Rydberg blockade on a 7-site patch of the square lattice, at detuning Δ = 1

7 atoms sit on a square grid of spacing 1 (dots are empty):
  .  1  .  .
  .  2  3  4
  5  6  7  .
A radius of 1.6 blockades 12 pairs: 1–2, 1–3, 2–3, 2–5, 2–6, 2–7, 3–4, 3–6, 3–7, 4–7, 5–6, 6–7. No such pair may be doubly excited. In units of half the Rabi frequency, H = −Σ σˣᵢ − Δk on the allowed configurations, where k counts excited atoms and Δ = 1. Bound the lowest energy E₀.

Bounds, including those on Hψ/ψ, ⟨k⟩ and the cliques' levels, are rounded outwards (lower ones down, upper ones up). Widths come from the printed bounds.

Keeping the blockade only inside the cliques {1}, {2,5,6}, {3,4,7} enlarges the space, which can only lower the energy. Each clique is then a superatom whose drive grows as √size, with lowest level −(1 + √(1 + 4×3))/2 > −2.303 and −(1 + √(1 + 4×1))/2 > −1.619, so E₀ ≥ −2×2.303 − 1.619 = −6.225.

Off-diagonal elements are ≤ 0, so E₀ ≥ min Hψ/ψ for any ψ > 0 (Barta). The N(k) configurations with k excitations leave at most F(k) atoms free to be excited. Take ψ = 0.9ᵏ. Then Hψ/ψ (last column) is lowest for an excited set that leaves the most free:
k | N | such a set | its free atoms | F | −k/0.9 − k − 0.9F ≥
0 | 1 | {} | {1…7} | 7 | −6.3
1 | 7 | {1} | {4,5,6,7} | 4 | −5.72
2 | 9 | {1,4} | {5,6} | 2 | −6.03
3 | 3 | {1,4,5} | {} | 0 | −6.34
So this ψ gives E₀ ≥ −6.34. From above, ψ = 1.2ᵏ weights the rows by N×1.44ᵏ ≈ 1, 10.1, 18.7, 8.96. The unrounded weights give ⟨k⟩ ≥ 1.919, so E₀ ≤ −(1 + 2/1.2)⟨k⟩ ≤ −5.11.

Now let ψ be any function of k. Barta gives E₀ ≥ −6.04 if every ratio r(k) = ψ(k+1)/ψ(k) has F(k)r(k) ≤ 6.04 − k − k/r(k−1). Rounding each down:
  r(0) = 6.04/7 → 0.862
  r(1) = (6.04 − 1 − 1/0.862)/4 → 0.969
  r(2) = (6.04 − 2 − 2/0.969)/2 → 0.988
and finally 6.04 − 3 − 3/0.988 ≈ 0.0036 ≥ 0. This is a tridiagonal eigenproblem with squared off-diagonals (k+1)F(k) = 7, 8, 6. Rayleigh's upper bound replaces F(k) by its mean (k+1)N(k+1)/N(k), giving 7, 2²×9/7 ≈ 5.14, 3²×3/9 ≈ 3.00.

Or each excited atom brings its own factor:
atoms | neighbours | factor | true occupation ≈
1 | 1: {2,3} | 1.31 | 0.67
4, 5 | 4: {3,7} | 0.99 | 0.47
6, 7 | 6: {2,3,5,7} | 0.93 | 0.17
2, 3 | 2: {1,3,5,6,7} | 0.35 | 0.01
Of the 20 configurations, none is worse than the first of these three:
  {2,4} excited, none free: −2 − 1/0.35 − 1/0.99 ≥ −5.868
  none excited, all free: −1.31 − 2×0.35 − 2×0.99 − 2×0.93 ≥ −5.850
  {1,4,6} excited, none free: −3 − 1/1.31 − 1/0.99 − 1/0.93 ≥ −5.849
So E₀ ≥ −5.868, against −6.34 with one factor.

Barta's and Rayleigh's bounds, each optimized separately, with parameters counted after symmetry and widths relative to the 2.50093 that driving provably gains below −3:
  ψ(k), from the two tridiagonal eigenvalues (3 parameters): [−6.0378, −5.1858], 34%
  a factor per excited atom (4 parameters): [−5.8507, −5.4838], 15%
  × a function of k (6 parameters): [−5.6497, −5.4875], 6.5%
  × a factor per free atom (8 parameters): [−5.5422, −5.5002], 1.7%
  × pair factors at distance 2 in the blockade graph (11 parameters): [−5.50094, −5.50093], <0.001%
  eigenvector (all 20 configurations): [−5.50094, −5.50093]

Eigenvectors also give E₀ ≥ −5.026 at Δ = 0.75 and −6.0133 at 1.25. By concavity in Δ, the ground state's ⟨k⟩ lies between 4(5.50093 − 5.026) = 1.89972 and 4(6.0133 − 5.50093) = 2.04948.